Exactly solvable pieces for the spin-1 Heisenberg model on a bond-depleted simple cubic lattice, J = (1, 1/2, 1/3, 1/2)

Spins 1 sit on an infinite simple cubic lattice with 1/6 of its bonds removed. Its 3D cell has four sites (A1 to A4), and A4(0,0,−1) is A4 shifted by (0,0,−1) cells. Each cell's ten bonds form four symmetry classes:
class 1, J₁ = 1: A1–A4, A1–A4(0,0,−1), A2–A3, A2–A3(0,0,1) (making chains)
class 2, J₂ = 1/2: A1–A2, A3–A4(1,1,0) (making dimers)
class 3, J₃ = 1/3: A1–A4(0,1,0), A2–A3(0,−1,0) (making dimers)
class 4, J₄ = 1/2: A1–A2(0,−1,−1), A3–A4(1,0,0) (making dimers)
H = Σ J Sᵢ·Sⱼ counts each bond once, with ħ = 1. Bound the ground-state energy per site, e.

Decimal bounds are rounded outwards (lower ones down, upper ones up). Gaps and percentages come from the printed numbers.

Let cₖ be the mean of ⟨S·S⟩ over class k. The classes have 1, 1/2, 1/2 and 1/2 bonds per site, so e = c₁ + (1/4)c₂ + (1/6)c₃ + (1/4)c₄. An operator inequality on a small piece, averaged over its symmetry copies, constrains c₁, c₂, c₃ and c₄ in any state. Minimizing e under such constraints gives a lower bound. A piece's sites are numbered as listed, and a sum of spins shares its letter with its quantum number.

Single bonds allow −2 ≤ c₁, c₂, c₃, c₄ ≤ 1, so e ≥ −10/3, with the optimum c = (−2, −2, −2, −2).

Stars.
(a) On the three-arm star {A1, A2, A4, A4(0,0,−1)}, K = S₂+S₃+S₄ and T = S₁+K give S₁·K = (1/2)T(T+1) − (1/2)K(K+1) − 1, with minimum −4 at (K, T) = (3, 2) (next −3 at (2, 1), then −2 at (1, 0)). Its bonds 1–3, 1–4 (class 1) and 1–2 (class 2) give 2c₁ + c₂ ≥ −4, which the last optimum's −6 violates.
(b) The three-arm star {A1, A4, A4(0,0,−1), A2(0,−1,−1)} has the levels of (a). Its bonds 1–2, 1–3 (class 1) and 1–4 (class 4) give 2c₁ + c₄ ≥ −4, which the last optimum's −6 violates.
(c) On the four-arm star {A1, A2, A4, A4(0,1,0), A4(0,0,−1)}, K = S₂+S₃+S₄+S₅ and T = S₁+K give S₁·K = (1/2)T(T+1) − (1/2)K(K+1) − 1, with minimum −5 at (K, T) = (4, 3) (next −4 at (3, 2), then −3 at (2, 1)). Its bonds 1–3, 1–5 (class 1), 1–2 (class 2) and 1–4 (class 3) give 2c₁ + c₂ + c₃ ≥ −5, which the last optimum's −8 violates.
By (a), (b) and (c), e = (1/12)(2c₁ + c₂) + (1/4)(2c₁ + c₄) + (1/6)(2c₁ + c₂ + c₃) ≥ −1/3 − 1 − 5/6 = −13/6, now at c = (−3/2, −1, −1, −1).

Complete multipartite pieces.
(d) On the square {A1, A3(−1,0,0), A4, A4(0,1,0)} (opposite corners first), K = S₁+S₂, L = S₃+S₄ and T = K+L give K·L = (1/2)T(T+1) − (1/2)L(L+1) − (1/2)K(K+1), with minimum −6 at (K, L, T) = (2, 2, 0) (next −5 at (2, 2, 1)). Its bonds 1–3 (class 1), 2–4 (class 2), 1–4 (class 3) and 2–3 (class 4) give c₁ + c₂ + c₃ + c₄ ≥ −6, which the last optimum's −9/2 satisfies.
They gain nothing, as c = (−3/2, −1, −1, −1) still satisfies the one inequality kept for these pieces.

Trial states give upper bounds.
Put A2 and A4 down and A1 and A3 up in every cell. Then 4 of 4, 2 of 2, 2 of 2 and 2 of 2 bonds are antiparallel, so c = (−1, −1, −1, −1) and e ≤ −5/3 < −1.6666.
On each antiparallel bond of class 1, 2 or 4, with i up and j down, now apply exp(−2iθ SˣᵢSʸⱼ), and write s = sin θ, u = cos θ. These gates commute, and a partner of spin S shortens a site's mean spin by u^(2S). Summing 2S over a site's partners gives m = 8. With g = uᵐ⁻¹, a gated bond's ⟨S·S⟩ is multiplied by gᵢgⱼ + s(gᵢ + gⱼ), and any other's by u^(2S) for each partner that its ends don't share:
  c₁ = −u¹⁴ − 2su⁷
  c₂ = −u¹⁴ − 2su⁷
  c₃ = −u¹⁶
  c₄ = −u¹⁴ − 2su⁷
At s = 0.12, c ≈ (−1.13157, −1.13157, −0.89044, −1.13157) and e ≤ −1.8457.

Each row keeps the pieces above it, except in the last column. Gaps run from the exact fractions above to the −1.8457 of the gated state, relative to its magnitude.
pieces added | inequalities kept for these pieces (the strongest for each left side) | e ≥ | gap | e ≥ from these and single bonds
single bonds | 8 | −3.3334 | 81% | −3.3334
stars | 19 | −2.1667 | 17% | −2.1667
complete multipartite pieces | 1 | −2.1667 | 17% | −3.0000
The last column also rests on:
  for complete multipartite pieces, e = (5/6)c₁ + (1/12)c₂ + (1/12)c₄ + (1/6)(c₁ + c₂ + c₃ + c₄) ≥ −5/3 − 1/6 − 1/6 − 1 = −3
Of the inequalities kept in all rows together, 16 aren't printed above, as no bound in the table needs them.

So −2.1667 ≤ e ≤ −1.8457. The gated state leaves slack 0.6053 in (a), 0.6053 in (b) and 0.7149 in (c). Multiplied by 1/12, 1/4 and 1/6, that is 16%, 47% and 37% of the gap of 0.3210. With e ≤ −1.8457, the inequalities above force c₁ ≤ −0.614; c₃ ≤ 0.926.

Varying J₃ alone also uses:
  2c₁ + c₃ + c₄ ≥ −5, from equal weights on the four-arm star {A1, A4, A4(0,1,0), A4(0,0,−1), A2(0,−1,−1)}
The bound is then a broken line:
J₃ | optimal c | e ≥
0 to 1 | (−3/2, −1, −1, −1) | −2 − (1/2)J₃
1 to 2 | (−1, −1, −2, −1) | −3/2 − J₃